Three proposed lower bounds for masses 5, 1 and 1 and charges −1, −1/2 and 3/2

In the 3D continuum (ħ = 1), three particles with masses 5, 1 and 1 and charges −1, −1/2 and 3/2 have
H = p₁²/10 + p₂²/2 + p₃²/2 + 1/(2r₁₂) − 3/(2r₁₃) − 3/(4r₂₃).
E is the bottom of the spectrum at zero total momentum, with no exchange symmetry imposed.
Test these claims.
(a) Particle 1 has at least −15/16, and screens particle 2's attraction from 3/4 to 1/4, so E ≥ −15/16 − (1/2)·(1/4)²/2.
(b) With reduced masses the bare state is exp(−5r₁₃/4 − 3r₂₃/8), where ⟨r₁₂⟩ ≤ 4.223. Bazley's projection gives E ≥ −69/64 + min((1/2)/4.223, 27/256).
(c) Give each attracted particle half of p₃²/2, for reduced masses 10/7 and 2/3, and drop the repulsion: E ≥ −(10/7)·(3/2)²/2 − (2/3)·(3/4)²/2.

Final and intermediate bounds are rounded outwards (lower ones down, upper ones up) unless marked otherwise, with their coefficients rounded in the safe direction and the masses around a fixed centre up. Gaps come from the printed bounds.

1. A trial state. Any state's mean energy bounds E from above. Put r₁₂ = x + y, r₁₃ = x + z, r₂₃ = y + z, with volume r₁₂r₁₃r₂₃ dx dy dz. For the weight exp(−αx − βy − γz), let Π = αβγ. In units of 1/Π³, the overlap (the integral of 1) is 2(α + β + γ)(αβ + αγ + βγ) − 4Π, and the integral of 1/r₁₂ is 2α²β² + (α + β + γ)Π. By parts, ψ = e^(−F) has ⟨p²⟩ = ⟨∇²F⟩/2. Take ψ = exp(−r₁₂/2 − 13r₁₃/2 − r₂₃/2).
ψ² has (α, β, γ) = (14, 2, 14), Π = 392 and overlap 2·30·252 − 4·392 = 13552. 1/r₁₂ gives 2·28² + 11760 = 13328, 1/r₁₃ gives 2·196² + 11760 = 88592 and 1/r₂₃ gives 2·28² + 11760 = 13328.
Then p₁² gives (1/2)·13328 + (13/2)·88592 = 582512, p₂² gives (1/2)·13328 + (1/2)·13328 = 13328 and p₃² gives (13/2)·88592 + (1/2)·13328 = 582512. The kinetic energy is 0.1·582512 + (1/2)·13328 + (1/2)·582512 = 356171.2 and the net attraction is −(1/2)·13328 + (3/2)·88592 + (3/4)·13328 = 136220.
Multiplying the exponents by λ gives ⟨H⟩ ≤ 26.282λ² − 10.051λ. At λ ≈ 0.1912, E ≤ −10.051²/(4·26.282) ≤ −0.9609.

2. A bound that holds. Since p₃² = (p₁ + p₂)² = 3p₁²/8 − 0.6p₂² + 1.6((5/8)p₁ + p₂)², the kinetic energy is at least that of masses 1.74 and 5/2 around a fixed centre. Without 1/(2r₁₂) the ground state is exp(−2.61r₁₃ − 15r₂₃/8), at −1.9575 − 45/64 = −2.660625, and the next level is 135/256 higher. The bare ground state has ⟨r₁₂⟩ = 3/5.22 + 3/(15/4) − (3·2.61² + 7·2.61·(15/8) + 3·(15/8)²)/(2·4.485³) ≤ 1.014, so by Cauchy–Schwarz 1/(2r₁₂) is at least (1/2)/1.014 times its projector. That lifts this one state and leaves the next level where it is.
E ≥ −2.660625 + min((1/2)/1.014, 135/256) ≥ −2.1676.

3. The claims.
(a) comes to −0.9532 (rounded down), and is false: the trial state lies at least 0.0077 below it. By Newton's theorem 1/(2r₂₃) is the most that a spherical cloud can repel, so this is an upper bound.
(b) comes to about −0.9727, which the bounds here don't decide. The argument fails. That state isn't an eigenfunction without repulsion. The term p₁·p₂ takes both signs, and a correlated state can make it negative.
(c) comes to −1.7947 (rounded down), and is sound. The two atoms don't commute, but a sum of operators is at least the sum of their minima.

Result: −1.7947 ≤ E ≤ −0.9609. Relative to the trial state's total binding, 0.9609, the gaps are 126% (Bazley) and 86.8% (claim (c)).